Dicke model of 50 qubits with a direct dipole coupling

N = 50 qubits with Pauli matrices X, Y, Z couple to an untruncated mode through q = a + a† and y = ΣXᵢ/√N. In units of a's quantum,
H = a†a + 0.5ΣZᵢ + 0.4qy + 0.1y².
Enclose the ground energy E over all spin sectors, and ⟨q²⟩.

Bounds and percentage ranges are rounded outwards (lower ends down, upper ends up), and product states' energies are rounded up. Gaps and percentage errors come from the printed numbers.

With |A|² = A†A, a†a = |a − a†|²/4 + q²/4 − 1/2, so the commuting coordinates x = (q, y) have the potential xᵀKx/4, with K = [1, 0.8; 0.8, 0.4]. The qubits' splitting is Δ = 1. If their total spin were an oscillator (Holstein–Primakoff), the squared frequencies would be the eigenvalues of diag(1, 1)(K + diag(0, 1)), so z² − 2.4z + 0.76 = 0 and z ≈ 0.375, 2.02. The unrounded roots estimate E as (Σ√z − 2)/2 − 25 ≈ −24.982213. A product state with ⟨X⟩ = 0, and each mode in its best Gaussian state, gives E ≤ −24.900000. Ritz's method on 3321 permutation-symmetric states about it gives E ≤ −24.982234, a gain of C ≈ 0.0822.

From below, subtract |A|²/4 for one operator A on each mode and each qubit, as if the ground state were a Gaussian in x.
For a: A = (a − a†) + 0.91q + 0.39y. Its commutator leaves (0.91 − 1)/2 = −0.045.
For a qubit: A = −icY + 1(X − y/√50) + (0.39q + 1.11y)/√50. Its own X has the weight 1 + (1.11 − 1)/50 = 1.0022, so c = 1/1.0022 ≈ 0.9978048 makes the commutator supply 0.5Z. In the sum over the group, Σ(X − y/√N)² = N − y² and its cross terms cancel, so the group costs 50(c² + 1²)/4 ≤ 24.945181.
Let W's rows be the linear forms in x that end each A. What is left of K is
K + diag(0, 1²) − WᵀW = [0.0198, 0.0122; 0.0122, 0.0158].
That is positive semidefinite, with the nonzero pivots 0.020, 0.0083, so E ≥ −0.045 − 24.945181 = −24.990181.

With more digits, and with parts of W left out:
restriction | lower bound | gap/C | time
no x in the mode's A (adiabatic) | −25.409 | 5.2 | 10 ms
W diagonal | −25.377 | 4.8 | 10 ms
no q in the qubits' A | −25.065 | 1.0 | 10 ms
no y in the mode's A | −25.041 | 0.71 | 10 ms
no restriction | −24.982309 | 9.1e-4 | 10 ms
The oscillator estimate is too high by 0.025% to 0.12% of C.

Re-optimized squares give H + 0.01q² ≥ −24.969719 and H − 0.01q² ≥ −24.995351. Subtracting E ≤ −24.982234 and dividing shows 1.2515 ≤ ⟨q²⟩ ≤ 1.3117 in the ground state, where a's vacuum has 1.

With one thing changed, and C taken afresh in each row:
change | product state's ⟨X⟩ | its energy | oscillator estimate | E | gap/C
mode–qubit couplings × 0.25 | 0 | −24.9000000 | −24.9122982 | [−24.9121955, −24.9121923] | 2.6e-4
× 0.5 | 0 | −24.9000000 | −24.9244646 | [−24.9244053, −24.9243983] | 2.9e-4
× 0.75 | 0 | −24.900000 | −24.946481 | [−24.946493, −24.946472] | 4.5e-4
× 1.5 | 0.299 | −24.927 | unstable | [−25.225, −25.199] | 0.096
× 2 | 0.887 | −32.765 | unstable | [−32.960, −32.811] | 3.2
each N × 4 | 0 | −99.900000 | −99.982213 | [−99.982238, −99.982218] | 2.4e-4
each N × 20 | 0 | −499.900000 | −499.982213 | [−499.982228, −499.982214] | 1.7e-4